A strict-correlation bound on the ground state of four electrons hopping on 10 sites of a square lattice

A finite lattice model has four spin-½ electrons, at most two per site. The sites are A (1,0), B (0,1), C (1,1), D (0,2), E (1,2), F (2,2), G (3,2), H (0,3), J (1,3), K (2,3):

    A
  B C
  D E F G
  H J K

The Coulomb pair energy 60/r is rounded to w = 60, 42, 30, 27, 21, 20, 19 at squared distances r² = 1, 2, 4, 5, 8, 9, 10. A pair on one site has w = 90. A trap 12r² around E gives the rounded site energies v = A 48, B 24, C 12, D 12, E 0, F 12, G 48, H 24, J 12, K 24. With n_i counting the particles on site i, the Hamiltonian is Ĥ = T + Σ v_i n_i + W, where W is the total repulsion and T hops with amplitude −t = −3 along the bonds AC, BC, BD, CE, DE, DH, EF, EJ, FG, FK, HJ, JK. E₀ is its lowest eigenvalue.

Bounds are rounded outwards (lower ones down, upper ones up). Gaps come from the printed numbers.

The pair energies are
   A  B  C  D  E  F  G  H  J  K
A 90 42 60 27 30 27 21 19 20 19
B    90 60 60 42 27 19 30 27 21
C       90 42 60 42 27 27 30 27
D          90 60 30 20 60 42 27
E             90 60 30 42 60 42
F                90 60 27 42 60
G                   90 19 27 42
H                      90 60 30
J                         90 60
K                            90

Upper bounds. Without hopping, a best configuration (list of occupied sites) is ADFJ, with repulsion 27 + 27 + 20 + 30 + 42 + 42 = 188 and site energy 84, so E₀ ≤ 272. A trial vector from diagonalizing 2025 states of least |S_z| gives E₀ ≤ 263.75, with ⟨n⟩ = A 0.44, B 0.09, C 0.53, D 0.86, E 0.04, F 0.53, G 0.44, H 0.11, J 0.86, K 0.09 (rounding makes them total 3.99). Gaps are relative to the 8.25 that hopping gains.

Lower bounds. For any potential u, Ĥ = (T + Σ (v_i + u_i) n_i) + (W − Σ u_i n_i). The first part describes free fermions, and is at least the sum of its lowest filled levels, which are rounded down here. The second is classical, and is at least its minimum over the 615 configurations.
1. Take u = 0. The filled levels sum to −2·2.66 + 2·10.53 = 15.74. The classical minimum is 150, at ABGH (tied with AGHK). So E₀ ≥ 165.74 (gap 1188%).
2. Take u = −v, which leaves bare hopping. The filled levels sum to −2·8.24 − 2·4.86 = −26.20. The classical minimum is 188 + 84 = 272, at ADFJ (tied with CDGJ). So E₀ ≥ 245.80 (gap 218%).
3. Take the mean field of the trial occupations, Σ_{j≠i} w_ij ⟨n_j⟩ + 45⟨n_i⟩, rounded and shifted: u = (0, 35, 36, 26, 83, 36, 0, 37, 26, 35). The filled levels sum to 2·36.42 + 2·37.56 = 147.96. The classical minimum is 207 − 190 = 17, at BEHK. So E₀ ≥ 164.96 (gap 1197%).
4. Maximize over u, which is Kohn–Sham theory with the strictly correlated functional, and round: u = (0, 27, 40, 36, 52, 40, 0, 25, 36, 27). The filled levels sum to 2·41.66 + 2·45.22 = 173.76. The classical minimum is 188 − 112 = 76, at ADFJ (tied with BCHK, BEHK, BFHK, CDFJ and CDGJ). So E₀ ≥ 249.76 (gap 170%).

Before u is rounded, mixtures of the free ground states and of the classical minima share one density, A 0.33, B 0.33, C 0.33, D 0.67, E 0.33, F 0.33, G 0.33, H 0.33, J 0.67, K 0.33 (uncertified; rounding makes them total 3.98). The determinant of the filled levels is itself a trial state, with energy at most 303.9, which is worse than not hopping at all. The gap of 13.99 has two sources: the trial vector lies 9.47 above step 4's sum of levels and 4.52 above its classical minimum. Eight of the vector's likeliest configurations are
configuration | repulsion W | Σu | W − Σu above its minimum | probability
ADFJ | 27 + 27 + 20 + 30 + 42 + 42 = 188 | 112 | 0 | 0.244
CDGJ | 42 + 27 + 30 + 20 + 42 + 27 = 188 | 112 | 0 | 0.244
CDFJ | 42 + 42 + 30 + 30 + 42 + 42 = 228 | 152 | 0 | 0.159
ADGJ | 27 + 21 + 20 + 20 + 42 + 27 = 157 | 72 | 9 | 0.091
ABFJ | 42 + 27 + 20 + 27 + 27 + 42 = 185 | 103 | 6 | 0.022
CDGK | 42 + 27 + 27 + 20 + 27 + 42 = 185 | 103 | 6 | 0.022
ADFH | 27 + 27 + 19 + 30 + 60 + 27 = 190 | 101 | 13 | 0.013
CGHJ | 27 + 27 + 30 + 19 + 27 + 60 = 190 | 101 | 13 | 0.013

Changing the hopping, with u optimized anew and each gap relative to that hopping's gain:
t | E₀ ≥, with u = 0 | E₀ ≥, best u | E₀ ≤ | gap
1 | 172.9 | 265.88 | 270.79 | 406%
3 | 165.7 | 249.76 | 263.75 | 170%
10 | 117.3 | 191.13 | 218.44 | 51%
30 | −50.2 | 19.79 | 55.61 | 17%
100 | −657.5 | −589.32 | −549.10 | 4.9%